An organic radical with 18 nuclei, in a field

An electron spin 1/2 has H = 100 Sᶻ + Σ A S·I (model values, MHz) with 1 × ¹⁴N (I = 1, A = 30), 6 × ¹H (I = 1/2, A = 24), 6 × ¹⁹F (I = 1/2, A = 8), 4 × ¹H (I = 1/2, A = 1) and 1 × ¹H (I = 1/2, A = −12). Bound the lowest energy E at M = Sᶻ + Σ Iᶻ = −4, 0 and 5.

Bounds are rounded outwards (lower ones down, upper ones up), and the pieces' minima and the coefficients in Hψ/ψ are rounded down. Gains and percentages come from the printed bounds.

A star of bonds has no sign problem, so by Perron–Frobenius each group's total spin K is maximal in the lowest state, K = (1, 3, 3, 2, 1/2). Give each a piece A S·K + βSᶻ − μm, with m = Sᶻ + Kᶻ. These sum to H − μM if Σβ = 100 + 4μ, and then E ≥ μM + the sum of their minima. Their lower Breit–Rabi levels are −A/4 − μm − ½√(A²(K+½)² + 2Aβm + β²), or AK/2 ± β/2 − μm in the stretched states m = ±(K+½). With μ = 0, β = (53, 34, 11, 2, 0) gives E ≥ −47.575 − 61.435 − 20.338 − 2.266 − 3.000 = −134.614 at every M.

Barta's bound is E ≥ min Hψ/ψ for any ψ > 0, with the off-diagonal elements made negative. View a group as 2K qubits with n up, and take ψ = Π zⁿ. To the diagonal energy, flip-flops add −Σ|A|z(2K − n)/2 with the electron up, and −Σ|A|n/(2z) with it down.

M = −4. The basis state Sᶻ = −1/2, Kᶻ = (1, 1, −3, −2, −1/2) gives E ≤ −(100 + 30×1 + 24×1 − 8×3 − 1×2 + 12×1/2)/2 = −67. With μ = −5.4 the minima are:
  A = 30, β = 17.2, at m = −1/2: −7.5 − 2.7 − ½√(45² − 516 + 17.2²) ≥ −31.442
  A = 24, β = 42.2, at m = −1/2: −6 − 2.7 − ½√(84² − 1012.8 + 42.2²) ≥ −52.927
  A = 8, β = 30.4, at m = −5/2: −2 − 13.5 − ½√(28² − 1216 + 30.4²) ≥ −26.593
  A = 1, β = −3.2, at m = −3/2: −0.25 − 8.1 − ½√(2.5² + 9.6 + 3.2²) ≥ −10.904
  A = −12, β = −8.2, at m = −1 (stretched): −3 + 4.1 − 5.4 ≥ −4.300
So E ≥ −31.442 − 52.927 − 26.593 − 10.904 − 4.300 + 21.6 = −104.566. With z = (1.32, 1.05, 0.206, 1, 1), Hψ/ψ is at least:
  electron up, Σn = 5: −139.144 + 34.8n₁ + 24.6n₂ + 4.824n₃ + n₄, least at (0, 0, 0, 4, 1): −135.144
  electron down, Σn = 6: 11 − 26.364n₁ − 23.429n₂ − 23.418n₃ − n₄, least at (2, 4, 0, 0, 0): −135.444
So E ≥ −135.444 by Barta. Diagonalizing 181 states certifies [−89.7395, −89.7394], with ⟨Kᶻ⟩ ≈ (0.41, 0.81, −2.45, −2.00, −0.46).

M = 0. The basis state Sᶻ = −1/2, Kᶻ = (1, 3, −1, −2, −1/2) gives E ≤ −(100 + 30×1 + 24×3 − 8×1 − 1×2 + 12×1/2)/2 = −99. With μ = −3.6 the minima are:
  A = 30, β = 28.6, at m = 1/2: −7.5 + 1.8 − ½√(45² + 858 + 28.6²) ≥ −36.118
  A = 24, β = 31.6, at m = 5/2: −6 + 9 − ½√(84² + 3792 + 31.6²) ≥ −51.421
  A = 8, β = 32.6, at m = −3/2: −2 − 5.4 − ½√(28² − 782.4 + 32.6²) ≥ −23.713
  A = 1, β = −1.3, at m = −3/2: −0.25 − 5.4 − ½√(2.5² + 3.9 + 1.3²) ≥ −7.371
  A = −12, β = −5.9, at m = 0: 3 − ½√(12² + 5.9²) ≥ −3.686
So E ≥ −36.118 − 51.421 − 23.713 − 7.371 − 3.686 = −122.309. With z = (1.55, 1.55, 1.55, 1, 1), Hψ/ψ is at least:
  electron up, Σn = 9: −214.3 + 38.25n₁ + 30.6n₂ + 10.2n₃ + n₄, least at (0, 0, 4, 4, 1): −169.5
  electron down, Σn = 10: 11 − 24.678n₁ − 19.742n₂ − 6.581n₃ − n₄, least at (2, 6, 2, 0, 0): −169.97
So E ≥ −169.97 by Barta. Diagonalizing 334 states certifies [−108.73, −108.72], with ⟨Kᶻ⟩ ≈ (0.86, 2.54, −0.50, −2.00, −0.48).

M = 5. The basis state Sᶻ = −1/2, Kᶻ = (1, 3, 3, −1, −1/2) gives E ≤ −(100 + 30×1 + 24×3 + 8×3 − 1×1 + 12×1/2)/2 = −115.5. With μ = −0.54 the minima are:
  A = 30, β = 52, at m = 1/2: −7.5 + 0.27 − ½√(45² + 1560 + 52²) ≥ −46.882
  A = 24, β = 32, at m = 5/2: −6 + 1.35 − ½√(84² + 3840 + 32²) ≥ −59.240
  A = 8, β = 10.84, at m = 5/2: −2 + 1.35 − ½√(28² + 433.6 + 10.84²) ≥ −18.920
  A = 1, β = 4, at m = −3/2: −0.25 − 0.81 − ½√(2.5² − 12 + 4²) ≥ −2.661
  A = −12, β = −1, at m = −1 (stretched): −3 + 0.5 − 0.54 ≥ −3.040
So E ≥ −46.882 − 59.240 − 18.920 − 2.661 − 3.040 − 2.7 = −133.443. With z = (2.49, 3.37, 12.1, 104, 1), Hψ/ψ is at least:
  electron up, Σn = 14: −832.74 + 52.35n₁ + 52.44n₂ + 52.4n₃ + 52.5n₄, least at (2, 5, 6, 0, 1): −151.44
  electron down, Σn = 15: 11 − 21.025n₁ − 15.561n₂ − 4.331n₃ − 0.505n₄, least at (2, 6, 6, 1, 0): −150.907
So E ≥ −151.44 by Barta. Diagonalizing 126 states certifies [−121.8669, −121.8668], with ⟨Kᶻ⟩ ≈ (0.99, 2.98, 3.00, −1.00, −0.49).

Each bound's distance from the upper end of E's enclosure, relative to that end's gain below the basis state. The last two bounds optimize a log ψ that is quadratic in the n's:
M | gain | pieces | Barta | quadratic, lower | quadratic, upper
−4 | 22.7394 | 65% | 201% | −90.31 (2.5%) | −89.7316 (0.034%)
0 | 9.72 | 140% | 630% | −112.03 (34%) | −108.57 (1.5%)
5 | 6.3668 | 182% | 464% | −122.99 (18%) | −121.8664 (<0.01%)